Local energies for the spin-3/2 XXZ model on an open chain of three sites

The bonds ⟨ij⟩ are 1–2, 2–3. H = Σ J [SᵢˣSⱼˣ + SᵢʸSⱼʸ + Δ SᵢᶻSⱼᶻ], in the sector whose total Sᶻ is N below its maximum. Enclose the lowest eigenvalue E₀ for
  (a) N = 3; J = 4; Δ = 1
  (b) N = 3; J = 4; Δ = 1/2
  (c) N = 3; J = 4; Δ = 0

Bounds are rounded outwards (lower ones down, upper ones up). Percentages come from the rounded numbers as printed.

(a) Turn site 2 by π about z, which reverses the sign of the transverse terms (Marshall). Label each site by its number m of steps down from Sᶻ = 3/2, and write each coefficient as ψ times the root of the product of the binomial coefficients C(3, m). No off-diagonal element is positive, so by Perron–Frobenius some ground state is nonnegative and has every symmetry. Up to the site permutation (1 3), the amplitudes (with their weights) are ψ₁ on 300 (2), ψ₂ on 210 (18), ψ₃ on 201 (18), ψ₄ on 120 (18), ψ₅ on 111 (27), ψ₆ on 030 (1). The weight w counts the configurations that share an amplitude, times that product. H is symmetric for the squared norm Σ wψ², and ⟨H⟩ = Σ wψ(Hψ)/Σ wψ². On the amplitudes, H acts as
  (Hψ)₁ = −18ψ₂
  (Hψ)₂ = −2ψ₁ + 2ψ₂ − 6ψ₃ − 8ψ₄
  (Hψ)₃ = −6ψ₂ − 12ψ₅
  (Hψ)₄ = −8ψ₂ − 4ψ₄ − 12ψ₅ − 2ψ₆
  (Hψ)₅ = −8ψ₃ − 8ψ₄ + 2ψ₅
  (Hψ)₆ = −36ψ₄ − 18ψ₆
The row sums are −18, −14, −18, −26, −14, −54, so E₀ ≥ −54 (Gershgorin).

For any positive ψ, the lowest level is a weighted average of the entry-by-entry ratios Hψ/ψ, as the overlap of ψ with that nonnegative ground state shows. So the least ratio is a lower bound (Barta), while ⟨H⟩ is an upper bound. ψ = (1, 1, 1, 1, 1, 3) gives Hψ = (−18, −14, −18, −30, −14, −90), with ratios −18, −14, −18, −30, −14, −30. The least gives E₀ ≥ −30, and ⟨H⟩ = (−36 − 252 − 324 − 540 − 378 − 270)/(2 + 18 + 18 + 18 + 27 + 9) = −450/23 ≤ −19.5652.

ψ = (1, 1, 1, 2, 1, 11) gives Hψ = (−18, −22, −18, −50, −22, −270), with ratios of about −18, −22, −18, −25, −22, −24.55. The least gives E₀ ≥ −25, and ⟨H⟩ = (−36 − 396 − 324 − 1800 − 594 − 2970)/(2 + 18 + 18 + 72 + 27 + 121) = −1020/43 ≤ −23.7209.

ψ = (3, 4, 3, 10, 4, 60) gives Hψ = (−72, −96, −72, −240, −96, −1440), and the ratios are all equal, so E₀ = −24.

(b) Now
  (Hψ)₁ = −18ψ₂
  (Hψ)₂ = −2ψ₁ + ψ₂ − 6ψ₃ − 8ψ₄
  (Hψ)₃ = −6ψ₂ − 12ψ₅
  (Hψ)₄ = −8ψ₂ − 2ψ₄ − 12ψ₅ − 2ψ₆
  (Hψ)₅ = −8ψ₃ − 8ψ₄ + ψ₅
  (Hψ)₆ = −36ψ₄ − 9ψ₆
The row sums are −18, −15, −18, −24, −15, −45, so E₀ ≥ −45.

ψ = (1, 1, 1, 2, 1, 6) gives Hψ = (−18, −23, −18, −36, −23, −126), with ratios −18, −23, −18, −18, −23, −21. The least gives E₀ ≥ −23, and ⟨H⟩ = (−36 − 414 − 324 − 1296 − 621 − 756)/(2 + 18 + 18 + 72 + 27 + 36) = −3447/173 ≤ −19.9248.

ψ = (3, 3, 3, 5, 3, 16) gives Hψ = (−54, −61, −54, −102, −61, −324), with ratios of about −18, −20.33, −18, −20.4, −20.33, −20.25. The least gives E₀ ≥ −102/5 = −20.4, and ⟨H⟩ = (−324 − 3294 − 2916 − 9180 − 4941 − 5184)/(18 + 162 + 162 + 450 + 243 + 256) ≤ −20.0147.

ψ = (10, 11, 10, 19, 11, 62) gives Hψ = (−198, −221, −198, −382, −221, −1242), with ratios of about −19.8, −20.09, −19.8, −20.11, −20.09, −20.03. The least gives E₀ ≥ −382/19 ≥ −20.1053, and ⟨H⟩ = (−3960 − 43758 − 35640 − 130644 − 65637 − 77004)/(200 + 2178 + 1800 + 6498 + 3267 + 3844) ≤ −20.0507.

Hence −20.1053 ≤ E₀ ≤ −20.0507, a gap of 0.49% of the trial energy's depth below the best unsymmetrized configuration (at −9). Numerically (uncertified) E₀ ≈ −20.0512, so the lower bound has over 99% of the slack.

(c) Now
  (Hψ)₁ = −18ψ₂
  (Hψ)₂ = −2ψ₁ − 6ψ₃ − 8ψ₄
  (Hψ)₃ = −6ψ₂ − 12ψ₅
  (Hψ)₄ = −8ψ₂ − 12ψ₅ − 2ψ₆
  (Hψ)₅ = −8ψ₃ − 8ψ₄
  (Hψ)₆ = −36ψ₄
The row sums are −18, −16, −18, −22, −16, −36, so E₀ ≥ −36.

ψ = (2, 2, 2, 3, 2, 6) gives Hψ = (−36, −40, −36, −52, −40, −108), with ratios of about −18, −20, −18, −17.33, −20, −18. The least gives E₀ ≥ −20, and ⟨H⟩ = (−144 − 1440 − 1296 − 2808 − 2160 − 648)/(8 + 72 + 72 + 162 + 108 + 36) = −4248/229 ≤ −18.5502.

ψ = (3, 3, 3, 4, 3, 8) gives Hψ = (−54, −56, −54, −76, −56, −144), with ratios of about −18, −18.67, −18, −19, −18.67, −18. The least gives E₀ ≥ −19, and ⟨H⟩ = (−324 − 3024 − 2916 − 5472 − 4536 − 1152)/(18 + 162 + 162 + 288 + 243 + 64) ≤ −18.5955.

ψ = (33, 34, 33, 46, 34, 89) gives Hψ = (−612, −632, −612, −858, −632, −1656), with ratios of about −18.55, −18.59, −18.55, −18.65, −18.59, −18.61. The least gives E₀ ≥ −429/23 ≥ −18.6522, and ⟨H⟩ = (−40392 − 386784 − 363528 − 710424 − 580176 − 147384)/(2178 + 20808 + 19602 + 38088 + 31212 + 7921) ≤ −18.6020.

Hence −18.6522 ≤ E₀ ≤ −18.6020, a gap of 0.27% of the trial energy's depth below the best unsymmetrized configuration (at 0). Numerically E₀ ≈ −18.6021, so the lower bound has over 99% of the slack.